An electron in a layer with a magnetic field and a Robin wall: Temple and Lehmann bounds

In effective atomic units, H = −½ d²/dz² + 18(z − 0.5)² acts in the 1D continuum region 0 < z < 1, with ψ = 0 at z = 0 and ∂ψ/∂z = −2ψ at z = 1. A magnetic field B = 6 lies in the plane of the walls, and the momentum along them centres its parabola at z = 0.5. Enclose E, the lowest level.

Bounds, including intermediate ones, are rounded outwards (lower ones down, upper ones up). Gaps and percentages come from the printed numbers.

If E < ρ ≤ E₂, the second level, then (H − E)(H − ρ) ≥ 0. That gives Temple's E ≥ ⟨H⟩ − variance/(ρ − ⟨H⟩) whenever ⟨H⟩ < ρ. Since 4.5 − 18z + 18z² ≥ 0, and the second level without it is at least 12.93, E₂ ≥ 12.93. Rounding down, take ρ = 12.

Put z = x and write ψ = f(x). On 0 < x < 1,
  Hf = [−f″ + (9 − 36x + 36x²)f]/2.
The measure is dx, and f needs f(0) = 0 and f′(1) = −2f(1). The first three basis functions are
  f₁ = 4x − 3x²,  Hf₁ = 3 + 18x − (171/2)x² + 126x³ − 54x⁴
  f₂ = 5x² − 4x³,  Hf₂ = −5 + 12x + (45/2)x² − 108x³ + 162x⁴ − 72x⁵
  f₃ = 6x³ − 5x⁴,  Hf₃ = −18x + 30x² + 27x³ − (261/2)x⁴ + 198x⁵ − 90x⁶
i, j | ⟨fᵢ, fⱼ⟩ | ⟨fᵢ, Hfⱼ⟩ | ⟨Hfᵢ, Hfⱼ⟩
1, 1 | 17/15 | 297/70 | 2673/140
1, 2 | 4/5 | 106/35 | 426/35
2, 2 | 13/21 | 629/210 | 37237/1540
1, 3 | 64/105 | 339/140 | 20829/1540
2, 3 | 1/2 | 193/70 | 78779/3080
3, 3 | 53/126 | 4271/1540 | 1280967/40040

Alone, f₁ has ⟨H⟩ = 891/238 ≈ 3.7437 and variance 2.831. Subtracting 2.831/8.256 ≈ 0.3429 gives E ≥ 3.400.
The 2×2 secular equation 2716ε² − 51836ε + 155943 = 0 has roots 3.7422 and 15.344 (rounded up), so E ≤ 3.7422. Lehmann's vector, which maximizes the Temple bound, is near
  f = 2f₁ + f₂ = 8x − x² − 4x³,
  Hf = 1 + 48x − (297/2)x² + 144x³ + 54x⁴ − 72x⁵,
with ⟨H⟩ = 6737/1754 ≈ 3.841 and variance 3.115. Subtracting 3.115/8.159 ≈ 0.382 gives E ≥ 3.459.
The 3×3 secular equation ε³ − 57.2128ε² + 773.589ε − 2115.98 ≈ 0 has roots 3.6652, 14.963 and 38.586 (rounded up), so E ≤ 3.6652. Lehmann's vector is near
  f = f₁ + f₂ − f₃ = 4x + 2x² − 10x³ + 5x⁴,
  Hf = −2 + 48x − 93x² − 9x³ + (477/2)x⁴ − 270x⁵ + 90x⁶,
with ⟨H⟩ = 79161/21538 ≈ 3.6754 and variance 0.2638. Subtracting 0.2638/8.325 ≈ 0.0317 gives E ≥ 3.6437.

More polynomials close the gap, which is given relative to Δ = E₂ − E ≈ 10.9:
functions | Ritz upper | Temple with Ritz's vector | Lehmann lower | gap/Δ | seconds
1 | 3.75 | 3.40 | 3.40 | 0.032 | 0.001
2 | 3.75 | 3.37 | 3.46 | 0.027 | 0.003
3 | 3.666 | 3.626 | 3.645 | 0.0019 | 0.004
4 | 3.665 | 3.646 | 3.653 | 0.0011 | 0.005
6 | 3.663626 | 3.663479 | 3.663544 | 7.5e-6 | 0.008
8 | 3.66362256 | 3.66362172 | 3.66362216 | 3.7e-8 | 0.01

The lower bound that each floor gives, with three functions (the last is min Hψ/ψ for a polynomial with one node):
floor | ρ | Lehmann
potential's minimum | 12.93 | 3.6484
local energy | 14.5 | 3.6523
At ρ = 12, raising the lower bound from 3.645 to 3.66362216 closes 89% of the 3-function gap.

Local-energy bounds on the same level with ∂ψ/∂z = −σψ at z = 1:
σ | lower | upper
0 | 2.622 | 2.623
1 | 3.242 | 3.243
10 | 4.804 | 4.805
∞ (ψ = 0) | 5.511 | 5.512